Moment hierarchy for the spin-2 Heisenberg model on the J₁–J₂ hyperoctagon lattice, J = (1, 0.4)

Spins 2 sit on the infinite J₁–J₂ hyperoctagon lattice. Its 3D cell has four sites (A1 to A4), and A2(0,1,0) is A2 shifted by (0,1,0) cells. Each cell's 18 bonds form two symmetry classes:
class 1, J₁ = 1: A1–A2(0,1,0), A1–A3(0,0,−1), A1–A4, A2–A3(1,0,0), A2–A4, A3–A4 (first neighbours, making a connected net)
class 2, J₂ = 0.4: A1–A2, A1–A2(−1,0,−1), A1–A3, A1–A3(1,1,0), A1–A4(0,1,0), A1–A4(0,0,−1), A2–A3, A2–A3(0,−1,−1), A2–A4(1,0,0), A2–A4(0,−1,0), A3–A4(−1,0,0), A3–A4(0,0,1) (second neighbours, making separate nets)
H = Σ J Sᵢ·Sⱼ counts each bond once, with ħ = 1. Bound the ground-state energy per site, e.

Bounds and proved ranges are rounded outwards (lower ends down, upper ends up), and a tiny safety margin can shift even round values. Gaps and percentages come from the printed numbers.

Let c₁, c₂ be the means of ⟨S·S⟩ over each class. Then e = 1.5 c₁ + 1.2 c₂. Adding angular momenta shows 3c₁ ≥ −14 on a three-arm star (A1, A4, A2(0,1,0), A3(0,0,−1)) and 3c₁ + 3c₂ ≥ −12 on a tetrahedron (A1, A2, A3, A4). Multiplying by 0.1 and 0.4 and summing gives e ≥ −6.2000.

Any state bounds e from above. These repeat a unit along the given cell vectors, perhaps with commuting or disjoint gates on top, so that interval arithmetic can evaluate them on the infinite lattice.
optimized unit | repeated by | e ≤
24 unentangled spins | (2,1,0) (1,1,2) (1,−1,0) | −3.6166
four spins with 18 commuting gates exp(−iθSᶻSᶻ), one a bond, in local axes | (1,0,0) (0,1,0) (0,0,1) | −4.1136
two 6-site clusters | (1,1,−1) (1,0,1) (0,1,1) | −4.0366
two 6-site clusters joined by four 2-site gates | (1,1,−1) (1,0,1) (0,1,1) | −4.1269

The matrix ⟨P†Q⟩ over any list of operators is positive semidefinite in every state. A ground state averaged over symmetries keeps its energy, so entries can be equated under translations and 24 point operations, and many vanish or coincide by spin symmetries and time reversal. Optimizing over the remaining entries, or moments, is a semidefinite program, whose dual certificate is verified in interval arithmetic. The list is centred on A1, with 1 included, and reach is the sum of an operator's sites' distances from the centre, in bonds. For example, with A1, A4, A2 as sites 0 to 2, the matrix's real part, summed over components, includes
P \ Q | S₀ | S₁ | S₂ | iS₀×S₁ | iS₀×S₂
S₀ | 6 | c₁ | c₂ | −c₁ | −c₂
S₁ | c₁ | 6 | c₁ | c₁ | 0
S₂ | c₂ | c₁ | 6 | 0 | c₂
iS₀×S₁ | −c₁ | c₁ | 0 | 36 − c₁ − ⟨(S₀·S₁)²⟩ | 6c₁ − Re⟨(S₀·S₁)(S₀·S₂)⟩
iS₀×S₂ | −c₂ | 0 | c₂ | 6c₁ − Re⟨(S₀·S₁)(S₀·S₂)⟩ | 36 − c₂ − ⟨(S₀·S₂)²⟩

rung | operators added (how many) | moments | e ≥ | relative gap to −4.1269 | uncertified c₁, c₂ | seconds
1 | Sᵢ to reach 1 (10) | 7 | −5.4751 | 33% | −2.50, −1.44 | <0.1
2 | Sᵢ to reach 2 (46) | 38 | −5.4751 | 33% | −2.50, −1.44 | <0.1
3 | Sᵢ·Sⱼ on bonds to reach 3 (69) | 209 | −5.4751 | 33% | −2.50, −1.44 | <0.1
4 | Sᵢ×Sⱼ on bonds to reach 2 (21) | 241 | −4.7112 | 14% | −2.40, −0.93 | 0.1
5 | rank-2 SᵢSⱼ on bonds to reach 2 (21) | 241 | −4.7110 | 14% | −2.40, −0.93 | 0.2
6 | products of spins two steps apart to reach 2 (180) | 1115 | −4.6527 | 13% | −2.37, −0.92 | 1
7 | three-spin products to reach 2 (144) | 1379 | −4.5994 | 11% | −2.28, −0.98 | 3
8 | Sᵢ to reach 3 (129); Sᵢ·Sⱼ on bonds to reach 4 (126); Sᵢ×Sⱼ on bonds to reach 4 (126); rank-2 SᵢSⱼ on bonds to reach 4 (126) | 4277 | −4.5261 | 9.7% | −2.27, −0.93 | 36
Rank 2 is the symmetric traceless part of the tensor product, and pairs two steps apart get all three products. Three-spin products live on connected triples, as Sᵢ(Sⱼ·Sₖ) and Sᵢ·(Sⱼ×Sₖ).

Starting from rung 7's −4.5994, each group of operators is either dropped or extended by one shell, and the extensions' gains were used to choose rung 8:
operators | e ≥ if dropped | next reach (how many) | moments | e ≥ if extended
Sᵢ | −4.6600 | 3 (129) | 2521 | −4.5532
Sᵢ·Sⱼ on bonds | −4.6304 | 4 (126) | 1850 | −4.5966
Sᵢ×Sⱼ on bonds | −4.7067 | 3 (69) | 1990 | −4.5506
rank-2 SᵢSⱼ on bonds | −4.5994 | 3 (69) | 1990 | −4.5994
products of spins two steps apart | −4.6454 | not run | – | –
three-spin products | −4.6527 | not run | – | –
Dropping Sᵢ×Sⱼ on bonds costs most, 0.1073 or 23% of that rung's gap. Of the extensions that were run, that of Sᵢ×Sⱼ on bonds gains most, 0.0488 or 10% of that rung's gap.

Rung 8 raises the −6.2000 worked out above to −4.5261, with a separate certificate that isn't printed. So −4.5261 ≤ e ≤ −4.1269, which is 0.5103 to 0.9095 below the unentangled state's −3.6166. Minimizing and maximizing a mean under rung 7 and e ≤ −4.1269 bounds it too.
symmetry-averaged mean | rung 8, uncertified | best trial state | proved range
c₁ | −2.270 | −1.878 | −3.457 to −1.038
c₂ | −0.934 | −1.092 | −2.141 to 0.882
S·S on A1–A2(−1,0,0) (2 steps) | 1.200 | not run | −1.641 to 2.825
S·S on A1–A1(0,1,0) (2 steps) | 1.510 | not run | −0.857 to 3.944
S·S on A1–A1(1,0,0) (3 steps) | −0.153 | not run | ≥ −5.195
S·S on A1–A4(0,1,1) (3 steps) | 0.003 | not run | −3.909 to 3.000

At other values of J₂, rung 7 and a state with commuting gates, its repeating unit and angles chosen afresh for each row, give these bounds, beside the rung's uncertified means:
J₂ | e ≥ | e ≤ | relative gap | c₁ | c₂ | S·S on A1–A2(−1,0,0)
−0.2 | −8.9129 | −8.8098 | 1.2% | −4.41 | 3.82 | −3.77
0 | −6.6661 | −6.5202 | 2.2% | −4.44 | 3.63 | −3.50
0.2 | −4.7136 | −4.2901 | 9.9% | −3.88 | 1.84 | −0.81
0.6 | −5.5121 | −4.9245 | 12% | −1.46 | −1.85 | 1.30
0.8 | −6.7021 | −5.8638 | 14% | −1.13 | −2.09 | 1.21
1.2 | −9.3309 | −8.3005 | 12% | −0.80 | −2.26 | 1.12